A one-dimensional complex A₂B with contact forces

The real line holds two bosons A of mass 2 and charge −1 and one particle B of mass 3 and charge 1. H = Σpᵢ²/2mᵢ + Σgᵢⱼδ(xᵢ − xⱼ) over three pairs (ħ = 1), with the charges' products g(AA) = 1 and g(AB) = −1. Is A₂B stable, and where is the bottom E of its spectrum?

Decimal bounds, including those on the margin of stability, are rounded outwards (lower ones down, upper ones up). Percentages come from the printed bounds.

A pair of reduced mass μ has the cusp exp(−κ|x|), with κ = −μg: κ(AA) = −1 × 1 = −1 and κ(AB) = 1 × 6/5 = 6/5. So AB is bound at −½ × 6/5 × 1 = −3/5.

Hall–Post: the internal kinetic energy is the sum of the pairs' relative ones with weights (mᵢ + mⱼ)/7, and each weight divides that pair's energy. Dropping the AA repulsion leaves E ≥ −2 × (3/5)/(5/7) = −42/25 = −1.6800.

Barta: E is at least the least Hψ/ψ of any positive ψ. The product ψ of the three cusps cancels every δ, and decays in each gap at the rate a = Σκ of the pairs spanning it. With vᵢ = −∂ᵢ ln ψ/mᵢ, the two orderings up to reflection have
ordering | a | v | Hψ/ψ = −Σ½mv² | probability
AAB | 1/5, 12/5 | −1/10, −11/10, 4/5 | −1/100 − 121/100 − 24/25 = −109/50 | 1/7
ABA | 1/5, 1/5 | −1/10, 0, 1/10 | −1/100 − 1/100 = −1/50 | 6/7
The least value, in AAB, proves E ≥ −109/50 = −2.1800. The probabilities go as 1/Πa, halved for ABA with no separate mirror image, and averaging gives E ≤ −23/70 ≤ −0.3285.

The v need not be a gradient. Squaring ∂ᵢ + mᵢvᵢ proves E ≥ −max Σ½mv² whenever the separation speeds of two neighbours, before and after their exchange, add up to at least −2g: −2 for AA and 2 for AB. The optimum rounds to this, with v reversed and negated in mirror images.
ordering | v | Σ½mv²
AAB | 0, −0.78, 0.51 | 0.99855
ABA | −0.71, 0, 0.71 | 1.0082
In AAB, for instance, AA has 2 × (−0.78) = −1.56 and AB has 1.29 + 0.71 = 2 with ABA. Hence E ≥ −1.0082.

For an upper bound, let the rate in a gap depend freely on the two groups that it separates: a = 0.77 for A–AB and 2.1 for B–A₂.
ordering | probability | v | Σ½mv² | contacts Σga
AAB | 0.4231 | −0.385, −0.665, 0.7 | 1.325 | 0.77 − 2.1 = −1.33
ABA | 0.5769 | −0.385, 0, 0.385 | 0.2965 | −0.77 − 0.77 = −1.54
The unrounded entries give E ≤ −0.7193, and sums of 3, 8 and 24 such functions, with identical particles told apart and then symmetrized, give −0.7758, −0.7883 and −0.7901 (0.55 s).

Against E ≤ −0.7901, relative gaps are 113% for Hall–Post, 176% for Barta and 27% for the unrounded v, whose bound is −1.0020 (5 ms). Dropping the AA repulsion lowers that to −1.253. Uncertified, the optimum's multipliers (and the trial state) give probability 0.354 (0.504) to ABA and 0.646 (0.496) to AAB, while ⟨δ⟩ is under 0.01 (0.24) for AA and 1.00 (0.91) for AB.

Thresholds are −3/5 for A + AB and 0 for B + A₂. So A₂B is stable, by at least 0.1901 and at most 0.4020, against A + AB.